Bosons with density-assisted hopping on the sawtooth chain at filling 1/2

Each site of the infinite sawtooth chain (a base chain of A sites, with a tip B joined to both ends of each base bond) holds any number of bosons, n = b†b. An A site (1/2 of all) has 2 tip bonds and 2 base bonds, and a B site has 2 tip bonds.
H = −Σ_tip K_ij − ¼ Σ_base K_ij + Σ u_i, with K_ij = b_i†b_j + ½b_i†(n_i + n_j)b_j + h.c. and u = 8n(n − 1).
Bound e, the lowest energy per site at mean density ⟨n⟩ = 1/2.

Bounds and percentage ranges are rounded outwards (lower ends down, upper ends up). Gaps and other percentages come from the printed numbers.

Anderson's bound writes H as a sum of overlapping cluster Hamiltonians h, each at least its lowest level. A chemical potential handles the density: replacing u by v = u + 0.5n shifts e by 0.25. Each h conserves N = Σ n, so small N can be diagonalized (levels at or near the minimum are rounded down, to certified floors). For the tail of large N, h is bounded by a sum of one-site floors, since K_ij ≤ κ_i + κ_j with κ = ½n + n².
A tip bond, from A to B, has h = −K₁₂ + 0.4v₁ + ½v₂. On |0, 2⟩, |1, 1⟩, |2, 0⟩ it is [17/2, −(3/2)√2, 0; −(3/2)√2, 0.45, −(3/2)√2; 0, −(3/2)√2, 6.8]. For N = 0…2 the lowest levels are 0, −0.7754, −0.646. For whole n the floor is 2.2n² − 3.5n ≥ 3n − 4.3 on A and 3n² − 4.25n ≥ 3n − 4.25 on B, so h ≥ 3N − 8.55, which is at least 0.45 from N = 3 on.
A base bond has h = −¼K₁₂ + 0.1(v₁ + v₂). On |1, 1⟩, |2, 0⟩ (symmetrized) it is [0.1, −3/4; −3/4, 1.7]. For N = 0…2 the lowest levels are 0, −0.2001, −0.197. For whole n the floor is 0.55n² − 0.875n ≥ 0.7n − 1.025 on each end, so h ≥ 0.7N − 2.05, which is at least 0.05 from N = 3 on.
So e ≥ −0.25 − 0.7754 + 1/2 × (−0.2001) ≥ −1.126.

For the star of bonds around an A site, let h be 0.9u + n at the centre, plus the mean of u + 1.08n − 2K over its 2 tip neighbours, plus the mean of 0.1u + 0.08n − 0.25K over its 2 base neighbours. For N = 0…5 the lowest levels are 0, −0.681, −0.7788, −0.777, −0.672, −0.072, and none is below 0.707 from there to N = 9. For whole n the floor is 4.95n² − 7.325n ≥ 1.4n − 3.775 on the centre, 3n² − 3.96n ≥ 1.4n − 2.36 on each of 2 tips and 0.275n² − 0.4225n ≥ 1.4n − 2.9925 on each of 2 tips, so h ≥ 1.4N − 14.48, which is at least −0.48 from N = 10 on. The stars add up to H with u replaced by u + 1.08n, so e ≥ −0.54 + 1/2 × (−0.7788) ≥ −0.930.

Trial states bound e from above. The best Gutzwiller product of one-site states that was found has probabilities P(0), P(1), … ≈ 0.496, 0.487, 0.017, <0.001, … with |⟨b⟩| = 0.62 on A, and 0.532, 0.457, 0.011, <0.001, … with |⟨b⟩| = 0.60 on B. From its unrounded amplitudes, on-site energy 0.2273 and hopping −1.001 give e ≤ −0.773. Products of clusters of 2 sites, holding 1/2 of the tip bonds, give −0.802. Matrix-product states of bond dimension 2, 4, 8 and 12 give −0.860, −0.870, −0.871 and −0.872.

In the table, a cluster's bonds first have equal weights within a class, each with its share of its ends. Then each u, n and bond gets its own weight. The chemical potential is optimized for every entry. Sectors up to the listed N (lower for a row's smaller clusters) are certified one by one, on symmetric states, which hold the lowest level by Perron–Frobenius. A double star is a bond and every bond that touches it. A star's rim is the bonds among its tips. 'With all neighbours' adds every adjacent site, and all bonds among them. A ball of radius 2 has the sites within two steps of one, and their bonds. An asterisk means that the tail's floor is reached, so a higher N could do better. Gaps from the reweighted bounds to −0.872 are relative to T = 1.04, the size of the hopping energy in the matrix-product state.
clusters | sites | N ≤ | states in the largest sector | e ≥ (equal) | e ≥ (reweighted) | gap | seconds
bonds | 2, 2 | 24 | 25 | −1.126 | −1.126 | 24% | 0.3
triangles | 3 | 5 | 12 | −0.954 | −0.954 | 7.9% | 0.06
stars | 5, 3 | 9 | 245 | −0.941 | −0.930 | 5.6% | 0.7
stars with their rims | 5, 3 | 8 | 255 | −0.936 | −0.910 | 3.7% | 0.4
double stars | 5, 7 | 12 | 9324 | −0.914 | −0.897 | 2.4% | 4
triangles with all neighbours | 7 | 10 | 4032 | −0.904 | −0.894 | 2.1% | 0.7
bonds with all neighbours | 5, 7 | 10 | 4032 | −0.911 | −0.894 | 2.1% | 1
balls of radius 2 | 9, 7 | 13 | 101850 | −0.901 | −0.887* | 1.4% | 35

For the balls of radius 2, leaving the weights of n, of u or of the bonds unoptimized gives −0.893, −0.897 or −0.899. With all weights free, also making equivalent sites agree on every P(n) up to n = 4 gives −0.886. Thus −0.886 ≤ e ≤ −0.872, and the Gutzwiller bound is too high by 9.5% to 11% of T.

With the hopping scaled by s, using reweighted triangles with all neighbours:
s | e ≥ | Gutzwiller e ≤ | its largest |⟨b⟩|
1/4 | −0.190 | −0.152 | 0.53
1/2 | −0.404 | −0.330 | 0.56
3/4 | −0.639 | −0.537 | 0.59
5/4 | −1.167 | −1.037 | 0.65
As e is concave in s, the true hopping energy at s = 1 is at least (−1.167 + 0.872)/0.25 = −1.18 and at most (−0.872 + 0.404)/0.5 = −0.936.